The Neumann gap of a polyomino of 22 squares

· · · A · · ·
· · · B · · ·
· C D E F · ·
G H I J · · ·
K L M N O P Q
R S T U · · ·
· V · · · · ·

With ∂ψ/∂n = 0 on the boundary of these 22 unit squares, the continuum −∇² has λ₁ = 0. Bound λ₂. Does the Payne–Weinberger bound for convex regions survive?

Bounds are rounded outwards (lower ones down, upper ones up). Widths come from the printed bounds.

Let m be the mean of ψ on a square. Over adjacent pairs, Σ(m − m′)² ≤ ∫|∇ψ|², and the variance within the squares is at most ∫|∇ψ|²/π². Adding the variances between and within them gives 1/λ₂ ≤ 1/a + 1/π², where a is the gap of the squares' graph Laplacian.

Dropping CH, EJ, KL, LM, MN, RS, ST and TU leaves a tree. Join every pair of squares by its path. By Cauchy–Schwarz, 22/a is at most the largest total length of the paths through one link.

link | smaller side | sizes | each side's summed distances to it | total length
HI | GHKLRSV | 7, 15 | 12, 36 | 7×15 + 15×12 + 7×36 = 537
IJ | JNOPQU | 6, 16 | 12, 37 | 6×16 + 16×12 + 6×37 = 510
DI | ABCDEF | 6, 16 | 9, 40 | 6×16 + 16×9 + 6×40 = 480
JN | NOPQU | 5, 17 | 7, 53 | 5×17 + 17×7 + 5×53 = 469
DE | ABEF | 4, 18 | 4, 57 | 4×18 + 18×4 + 4×57 = 372
NO | OPQ | 3, 19 | 3, 71 | 3×19 + 19×3 + 3×71 = 327
GH | GKR | 3, 19 | 3, 57 | 3×19 + 19×3 + 3×57 = 285
HL | LSV | 3, 19 | 3, 57 | 3×19 + 19×3 + 3×57 = 285
OP | PQ | 2, 20 | 1, 90 | 2×20 + 20×1 + 2×90 = 240
BE | AB | 2, 20 | 1, 76 | 2×20 + 20×1 + 2×76 = 212
GK | KR | 2, 20 | 1, 76 | 2×20 + 20×1 + 2×76 = 212
LS | SV | 2, 20 | 1, 76 | 2×20 + 20×1 + 2×76 = 212
IM | MT | 2, 20 | 1, 52 | 2×20 + 20×1 + 2×52 = 164
PQ | Q | 1, 21 | 0, 110 | 21 + 110 = 131
AB | A | 1, 21 | 0, 96 | 21 + 96 = 117
KR | R | 1, 21 | 0, 96 | 21 + 96 = 117
SV | V | 1, 21 | 0, 96 | 21 + 96 = 117
EF | F | 1, 21 | 0, 78 | 21 + 78 = 99
NU | U | 1, 21 | 0, 76 | 21 + 76 = 97
MT | T | 1, 21 | 0, 72 | 21 + 72 = 93
CD | C | 1, 21 | 0, 64 | 21 + 64 = 85

So a ≥ 22/537 and λ₂ ≥ 0.0407. The full Laplacian has the diagonal (1, 2, 2, 3, 4, 1, 2, 4, 4, 3, 3, 4, 4, 4, 2, 2, 1, 2, 4, 3, 2, 1). With 0.166 taken off it, the pivots are 0.834, 0.635, 1.83, 2.29, 1.82, 0.285, 1.83, 2.52, 2.31, −0.416, 2.40, 3.94, 4.93, 5.09, 1.64, 1.22, 0.017, 1.22, 2.15, 2.10, 0.536, 0.168. Only J's is negative, so a > 0.166 and λ₂ ≥ 0.163. From above, try a bilinear ψ with these corner values:

 ·  ·  · −8 −8  ·  ·  ·
 ·  ·  · −7 −7  ·  ·  ·
 · −3 −4 −5 −5 −4  ·  ·
−3 −3 −3 −2 −3 −5  ·  ·
−3 −3 −2  0  4 13 19 21
−3 −2 −1  1  5 13 19 21
−3 −2 −1  1  2  ·  ·  ·
 · −2 −2  ·  ·  ·  ·  ·

Summed from A to V, ∫|∇ψ|² = (6 + 24 + 4 + 28 + 40 + 12 + 0 + 4 + 28 + 160 + 4 + 12 + 30 + 102 + 436 + 216 + 24 + 6 + 6 + 24 + 60 + 4)/6 = 205, ∫ψ² = (2028 + 1308 + 382 + 454 + 526 + 654 + 324 + 274 + 124 + 76 + 274 + 150 + 24 + 276 + 2974 + 9324 + 14412 + 228 + 84 + 12 + 210 + 112)/36 = 5705/6 and ∫ψ = 5/2. Without its mean, ψ gives λ₂ ≤ 0.216. On triangles of diameter h, Crouzeix–Raviart elements with Liu's correction, and conforming linear ones, give these lower and upper bounds:

h | edges | lower | upper | width/upper | time
1 | 147 | 0.177 | 0.215 | 18% | 10 ms
1/2 | 558 | 0.188 | 0.203 | 7.4% | 30 ms
1/4 | 2172 | 0.1923 | 0.1981 | 2.9% | 50 ms
1/8 | 8568 | 0.1940 | 0.1963 | 1.2% | 0.4 s (also bounding λ₃ to λ₆)

The farthest corners are 3 apart across and 7 in height. For a convex region, Payne and Weinberger would give λ₂ ≥ π²/58 = 0.170. Here it happens to hold, since λ₂ ≥ 0.1940.